A sum of squares for a cluster–Ising model on an infinite zigzag ladder

Each site has a spin ½ with Pauli matrices X, Y, Z, and a string is a product of these. H is the sum of h over all shifts of the site numbers by multiples of 2. Enclose the ground-state energy per cell, e₀, for
  (a) h = −4Z₁Z₂X₃Z₄Z₅ − Z₂Z₃X₄Z₅Z₆ + 2Z₁Z₂ + 3Z₁Z₃ + 3Z₂Z₃ + 3Z₂Z₄
  (b) h = −2Z₁Z₂X₃Z₄Z₅ − Z₂Z₃X₄Z₅Z₆ + Y₁Y₂ − 3Y₁Y₃ + 3Y₂Y₃ + 3Y₂Y₄
  (c) h = −Z₁Z₂X₃Z₄Z₅ − Z₂Z₃X₄Z₅Z₆ + 2X₁X₂ + 2X₁X₃ + 2X₂X₃ + 2X₂X₄

Bounds are rounded outwards (lower ones down, upper ones up). Unless stated otherwise, percentages come from the rounded numbers as printed.

(a) Giving each term its own lowest eigenvalue, e₀ ≥ −16. The aim is to write the energy as a constant plus squares A†A, whose means cannot be negative. H is unchanged by shifts. Average the ground state over them, and write ≃ between operators that then have equal means. In A†A, two strings with real coefficients leave a cross term only if they commute, and a relative factor i reverses that. Take
  A₁ = 4 − 3Z₁Z₂X₃Z₄Z₅ + 2Z₁Z₃ + Z₂Z₃
    A₁² = 30 − 24Z₁Z₂X₃Z₄Z₅ + 16Z₁Z₃ + 8Z₂Z₃ + 4Z₁Z₂
  A₂ = 2 − 2Z₂Z₃X₄Z₅Z₆ + 2Z₄Z₅ + Z₄Z₆ + Z₅Z₆ + iZ₂Z₃Y₄Z₅
    A₂†A₂ = 15 − 6Z₂Z₃X₄Z₅Z₆ + 10Z₄Z₅ + 12Z₄Z₆ + 8Z₅Z₆ ≃ 15 − 6Z₂Z₃X₄Z₅Z₆ + 10Z₂Z₃ + 12Z₂Z₄ + 8Z₁Z₂
Let W = A₁² + A₂†A₂, and compare it with the energy term by term:
operator | coefficient in W | in 6h
Z₁Z₂X₃Z₄Z₅ | −24 | −24
Z₂Z₃X₄Z₅Z₆ | −6 | −6
Z₁Z₂ | 4 + 8 = 12 | 12
Z₁Z₃ | 16 | 18
Z₂Z₃ | 8 + 10 = 18 | 18
Z₂Z₄ | 12 | 18
1 | 30 + 15 = 45 | 0
So 6h ≃ W − 45 + 2Z₁Z₃ + 6Z₂Z₄. As ⟨W⟩ ≥ 0 and no string's mean exceeds 1 in size, e₀ ≥ (−45 − 2 − 6)/6 = −53/6 ≥ −8.8334.

For an upper bound, start from the uniform mixture with Z₂Z₄ = −1, Z₁Z₂X₃Z₄Z₅ = 1, repeated every two sites. With c = cos θ and s = sin θ, U = exp(iθG/2) has U†PU = cP + i·sPG if P anticommutes with G. Apply U, with all its repeats, for
  G = Z₁Y₃Z₄Z₅, c₁ = 3/5, s₁ = −4/5
Only products of the fixed strings have nonzero means in the starting state, so ⟨Z₁Z₂X₃Z₄Z₅⟩ = c₁ = 3/5, ⟨Z₂Z₃X₄Z₅Z₆⟩ = 0, ⟨Z₁Z₂⟩ = −s₁ = 4/5, ⟨Z₁Z₃⟩ = −s₁² = −16/25, ⟨Z₂Z₃⟩ = s₁ = −4/5, ⟨Z₂Z₄⟩ = −1. This gives ⟨h⟩ = −4·(3/5) + 2·(4/5) + 3·(−16/25) + 3·(−4/5) + 3·(−1) = −8.12.

Hence −8.8334 ≤ e₀ ≤ −8.12, a gap of 8.8% of the trial energy's depth below the spectrum's mean (at 0). A ring of 12 sites gives −8.261 (uncertified). Of the unrounded lower bound's slack in that ring, in shares rounded to add up, the squares in turn hold 52%, 23%, and the leftover terms 25%.

(b) Term by term, e₀ ≥ −13. Average as before. Take
  A₁ = 6 − 4Z₂Z₃X₄Z₅Z₆ − 5Y₅Y₇
    A₁² = 77 − 48Z₂Z₃X₄Z₅Z₆ − 60Y₅Y₇ ≃ 77 − 48Z₂Z₃X₄Z₅Z₆ − 60Y₁Y₃
  A₂ = 6 − 4Z₁Z₂X₃Z₄Z₅ + 3Y₄Y₆ − 3Y₅Y₇
    A₂² = 70 − 48Z₁Z₂X₃Z₄Z₅ + 36Y₄Y₆ − 36Y₅Y₇ − 18Y₄Y₅Y₆Y₇ ≃ 70 − 48Z₁Z₂X₃Z₄Z₅ + 36Y₂Y₄ − 36Y₁Y₃ − 18Y₂Y₃Y₄Y₅
  A₃ = 7 + 6Y₂Y₃ + 3Y₂Y₄ + 2Y₃Y₄ − 2Y₃Y₅ + 4Y₄Y₅
    A₃² = 118 + 96Y₂Y₃ + 66Y₂Y₄ + 48Y₃Y₄ − 12Y₃Y₅ + 48Y₄Y₅ + 36Y₂Y₃Y₄Y₅ ≃ 118 + 144Y₂Y₃ + 66Y₂Y₄ + 48Y₁Y₂ − 12Y₁Y₃ + 36Y₂Y₃Y₄Y₅
Let W = A₁² + 2A₂² + A₃²:
operator | in W | in 48h
Z₁Z₂X₃Z₄Z₅ | 2·(−48) = −96 | −96
Z₂Z₃X₄Z₅Z₆ | −48 | −48
Y₁Y₂ | 48 | 48
Y₁Y₃ | −60 + 2·(−36) − 12 = −144 | −144
Y₂Y₃ | 144 | 144
Y₂Y₄ | 2·36 + 66 = 138 | 144
Y₂Y₃Y₄Y₅ | 2·(−18) + 36 = 0 | 0
1 | 77 + 2·70 + 118 = 335 | 0
So 48h ≃ W − 335 + 6Y₂Y₄. Thus e₀ ≥ (−335 − 6)/48 = −341/48 ≥ −7.1042.

For an upper bound, take the uniform mixture with Y₁Y₃ = 1, Y₂Y₄ = −1, repeated every two sites. Only products of the fixed strings have nonzero means, so ⟨Z₁Z₂X₃Z₄Z₅⟩ = ⟨Z₂Z₃X₄Z₅Z₆⟩ = ⟨Y₁Y₂⟩ = ⟨Y₂Y₃⟩ = 0. This gives ⟨h⟩ = −3 + 3·(−1) = −6.

Hence −7.1042 ≤ e₀ ≤ −6, a gap of 18% of the trial energy's depth below the spectrum's mean (at 0). A ring of 12 sites gives −6.224. The squares hold 35%, 46%, 18%, and the leftover terms 1%.

(c) Term by term, e₀ ≥ −10. Average as before. Take
  A₁ = 11 + 4X₂X₄ − 2Z₃Z₄X₅Z₆Z₇ − 4Z₄Z₅X₆Z₇Z₈ + 3X₃X₄ + 7X₃X₅ + 3X₄X₅ − X₂X₅
    A₁² = 225 + 82X₂X₄ − 44Z₃Z₄X₅Z₆Z₇ − 88Z₄Z₅X₆Z₇Z₈ + 108X₃X₄ + 172X₃X₅ + 100X₄X₅ + 2X₂X₅ + 10X₂X₃ + 50X₂X₃X₄X₅ + 16Z₃Y₅Y₆Z₈ + 12Y₃Y₄X₅Z₆Z₇ + 4X₂Z₃Z₄Z₆Z₇ + 24Y₄Y₅X₆Z₇Z₈ ≃ 225 + 82X₂X₄ − 44Z₁Z₂X₃Z₄Z₅ − 88Z₂Z₃X₄Z₅Z₆ + 108X₁X₂ + 172X₁X₃ + 110X₂X₃ + 2X₂X₅ + 50X₂X₃X₄X₅ + 16Z₁Y₃Y₄Z₆ + 12Y₁Y₂X₃Z₄Z₅ + 4X₂Z₃Z₄Z₆Z₇ + 24Y₂Y₃X₄Z₅Z₆
  A₂ = 2Z₁Z₂X₃Z₄Z₅ − 2Z₂Z₃X₄Z₅Z₆ − 3X₂X₃ + 2X₄X₅ + iY₁Z₂Z₄Z₅
    A₂†A₂ = 22 − 8Z₁Y₃Y₄Z₆ − 8Z₁Z₂X₃Y₄Y₅ + 4X₁X₃ − 12Y₂Y₃X₄Z₅Z₆ − 4Y₁Z₃Y₄Z₆ − 12X₂X₃X₄X₅ − 6Y₁Y₂X₃Z₄Z₅
  A₃ = 5 − 2Z₁Z₂X₃Z₄Z₅ + 2X₄X₅ + 4X₄X₆ + 2X₅X₆
    A₃² = 53 − 20Z₁Z₂X₃Z₄Z₅ + 36X₄X₅ + 48X₄X₆ + 36X₅X₆ + 8Z₁Z₂X₃Y₄Y₅ ≃ 53 − 20Z₁Z₂X₃Z₄Z₅ + 36X₂X₃ + 48X₂X₄ + 36X₁X₂ + 8Z₁Z₂X₃Y₄Y₅
Let W = A₁² + 2A₂†A₂ + 2A₃²:
operator | in W | in 90h
Z₁Z₂X₃Z₄Z₅ | −44 + 2·(−20) = −84 | −90
Z₂Z₃X₄Z₅Z₆ | −88 | −90
X₁X₂ | 108 + 2·36 = 180 | 180
X₁X₃ | 172 + 2·4 = 180 | 180
X₂X₃ | 110 + 2·36 = 182 | 180
X₂X₄ | 82 + 2·48 = 178 | 180
X₂X₅ | 2 | 0
X₂X₃X₄X₅ | 50 + 2·(−12) = 26 | 0
Z₁Y₃Y₄Z₆ | 16 + 2·(−8) = 0 | 0
Y₁Y₂X₃Z₄Z₅ | 12 + 2·(−6) = 0 | 0
X₂Z₃Z₄Z₆Z₇ | 4 | 0
Y₂Y₃X₄Z₅Z₆ | 24 + 2·(−12) = 0 | 0
Z₁Z₂X₃Y₄Y₅ | 2·(−8) + 2·8 = 0 | 0
Y₁Z₃Y₄Z₆ | 2·(−4) = −8 | 0
1 | 225 + 2·22 + 2·53 = 375 | 0
So 90h ≃ W − 375 − 6Z₁Z₂X₃Z₄Z₅ − 2Z₂Z₃X₄Z₅Z₆ − 2X₂X₃ + 2X₂X₄ − 2X₂X₅ − 26X₂X₃X₄X₅ − 4X₂Z₃Z₄Z₆Z₇ + 8Y₁Z₃Y₄Z₆. Thus e₀ ≥ (−375 − 6 − 2 − 2 − 2 − 2 − 26 − 4 − 8)/90 = −427/90 ≥ −4.7445.

For an upper bound, take the uniform mixture with X₂X₃ = X₂X₄ = −1, repeated every two sites. Then ⟨Z₁Z₂X₃Z₄Z₅⟩ = ⟨Z₂Z₃X₄Z₅Z₆⟩ = 0, ⟨X₁X₂⟩ = 1, ⟨X₁X₃⟩ = −1. This gives ⟨h⟩ = 2 + 2·(−1) + 2·(−1) + 2·(−1) = −4.

Hence −4.7445 ≤ e₀ ≤ −4, a gap of 19% of the trial energy's depth below the spectrum's mean (at 0). A ring of 12 sites gives −4.086. The squares hold 25%, 20%, 15%, and the leftover terms 40%, in one of the ring's degenerate ground states.